Casimir inequalities for a spin-(½, ½, ½, 5/2) Heisenberg strip with four sites, one triangle, one pentagon and one pendant spin per cell

Each cell n ∈ ℤ has spins aₙ, bₙ, cₙ and dₙ of lengths ½, ½, ½ and 5/2 (ħ = 1), and

H = Σₙ [aₙ·bₙ + aₙ·cₙ + cₙ·aₙ₊₁ + aₙ·aₙ₊₁ + cₙ·dₙ + dₙ·dₙ₊₁].

Bound the ground-state energy per cell, e, in exact rationals by adding angular momenta.

Bounds are rounded outwards (lower ones down, upper ones up), but a fraction's decimal after ≈ is rounded to the nearest. The gap and percentages come from the printed bounds, and the one after “at most” is rounded up.

Averaged over n, let x = ⟨aₙ·bₙ⟩, y = ⟨aₙ·cₙ + cₙ·aₙ₊₁⟩/2, z = ⟨aₙ·aₙ₊₁⟩, u = ⟨cₙ·dₙ⟩ and v = ⟨dₙ·dₙ₊₁⟩, so that e = x + 2y + z + u + v. A block here is two groups of spins, with one coupling inside each and one between them. The pairs in a group of total length A add up to [A(A + 1) − Σs(s + 1)]/2, and groups of lengths A ≥ B have a scalar product in [−B(A + 1), AB]. A block's lowest level, averaged over its images under the lattice's symmetries, is a linear inequality on the means, and a linear program combines these.

Single bonds give x ≥ −3/4, y ≥ −3/4, z ≥ −3/4, u ≥ −7/4 and v ≥ −35/4, so e ≥ −3/4 − 3/2 − 3/4 − 7/4 − 35/4 = −27/2 = −13.5.

Blocks of three spins:
- (a₁ + c₁ + a₂)² ≥ 3/4 (spin ½ or more) puts its three pairs' sum at or above (3/4 − 3×3/4)/2, so 2y + z ≥ −3/4 (the last optimum had −9/4).
- d₂·(d₁ + d₃) ≥ −5/2×(5 + 1), so v ≥ −15/2 (was −35/4).
Then e = x + (2y + z) + u + v ≥ −3/4 − 3/4 − 7/4 − 15/2 = −43/4 = −10.75. An optimal point is x = −3/4, y = −1/4, z = −1/4, u = −7/4, v = −15/2.

Blocks of four spins:
- d₂·(d₁ + c₂ + d₃) ≥ −5/2×(11/2 + 1), so u + 2v ≥ −65/4 (was −67/4).
Then e = x + (2y + z) + (1/2)u + (1/2)(u + 2v) ≥ −3/4 − 3/4 − 7/8 − 65/8 = −21/2 = −10.5. An optimal point is x = −3/4, y = −1/4, z = −1/4, u = −7/4, v = −29/4. Such blocks of five or six gain nothing in x, y, z, u and v alone.

Bring in the uncoupled p = ⟨bₙ·cₙ + cₙ·bₙ₊₁⟩/2 and q = ⟨aₙ·bₙ₊₁ + bₙ·aₙ₊₁⟩/2, which must cancel in the end:
- With b₁ + c₁ + a₂ of length ½ or 3/2, 3 a₁·(b₁ + c₁ + a₂) + b₁·c₁ + b₁·a₂ + c₁·a₂ is at least −9/4 − 3/4 = −3 or −15/4 + 3/4 = −3, so 3x + 4y + 3z + p + q ≥ −3.
- c₁·(d₁ + a₂) ≥ −½×(3 + 1), so y + u ≥ −2.
- With c₁ + a₂ of length 0 or 1, −2 b₁·(c₁ + a₂) + c₁·a₂ is at least 0 − 3/4 = −3/4 or −1 + 1/4 = −3/4, so y − 2p − 2q ≥ −3/4.
Then e = (1/3)(3x + 4y + 3z + p + q) + (1/2)(y + u) + (1/6)(y − 2p − 2q) + (1/2)(u + 2v) ≥ −1 − 1 − 1/8 − 65/8 = −41/4 = −10.25. An optimal point is x = −1/2, y = −1/4, z = −1/4, u = −7/4, v = −29/4, p = 0, q = 1/4.

All two-group blocks of up to six among nine consecutive spins (ordered a₁, b₁, c₁, d₁, a₂, …), with 22 unknowns, give e ≥ −10.0873 from 21 inequalities, a separate certificate that is not printed. The uncoupled p and q were picked with hindsight, by trying subsets of the means in this program's certificate.

From above, take products of blocks in which two groups at full length are coupled to their least total spin. The projection theorem gives the moments, and a bond between blocks has their product. Periods of 1 and 2 cells were searched.
- Single spins, repeated every two cells: point a₁, d₁, b₂, c₂ up and b₁, c₁, a₂, d₂ down. Then x = −1/4, y = (−2×1/4 + 2×1/4)/4 = 0, z = −1/4, u = −5/4 and v = −25/4, so e ≤ −8.
- Pairs, repeated every two cells: couple a₁ with b₁ to a singlet, so that ⟨a₁·b₁⟩ = −3/4; likewise a₂ with b₂; couple d₂ with c₂ to total spin 2, pointing up, so that ⟨c₂·d₂⟩ = −7/4, ⟨dᶻ₂⟩ = 7/3 and ⟨cᶻ₂⟩ = −1/3; point c₁ up and d₁ down. Then x = −3/4, y = 0, z = 0, u = (−5/4 − 7/4)/2 = −3/2 and v = −35/6, so e ≤ −97/12 ≈ −8.0833.
- Up to five spins: nothing lower was found.

Numerically, locally translation-invariant density matrices on 9 spins certify e ≥ −10.780 (2 s for the best cluster tried), and a matrix-product state of bond dimension 32 certifies e ≤ −9.461 (2 s). The gap between the rational bounds −10.0873 (from all two-group blocks) and −97/12 is 2.00, about 21% of |e| ≈ 9.461. By the numerical bounds, the rational lower bound's own error is at most 32% of that gap.

The matrix-product state has x = −0.648, y = −0.053, z = −0.189, u = −1.536, v = −6.982, p = 0.045 and q = 0.148 (uncertified). Its excess over −41/4, which includes its own error, is the sum of each inequality's slack times its multiplier:

inequality | slack | multiplier | product
3x + 4y + 3z + p + q ≥ −3 | 0.470 | 1/3 | 0.157
y + u ≥ −2 | 0.411 | 1/2 | 0.206
y − 2p − 2q ≥ −3/4 | 0.311 | 1/6 | 0.052
u + 2v ≥ −65/4 | 0.750 | 1/2 | 0.375

These products, from the rounded means, add up to 0.790.

With coupling J on the v bonds, e = x + 2y + z + u + Jv. Leaving out the uncoupled pairs, the inequalities above give:

J | optimal x, y, z, u, v | e ≥
0 to 2 | −3/4, −1/4, −1/4, −7/4, −29/4 | −13/4 − (29/4)J
2 to 4 | −3/4, −1/4, −1/4, −5/4, −15/2 | −11/4 − (15/2)J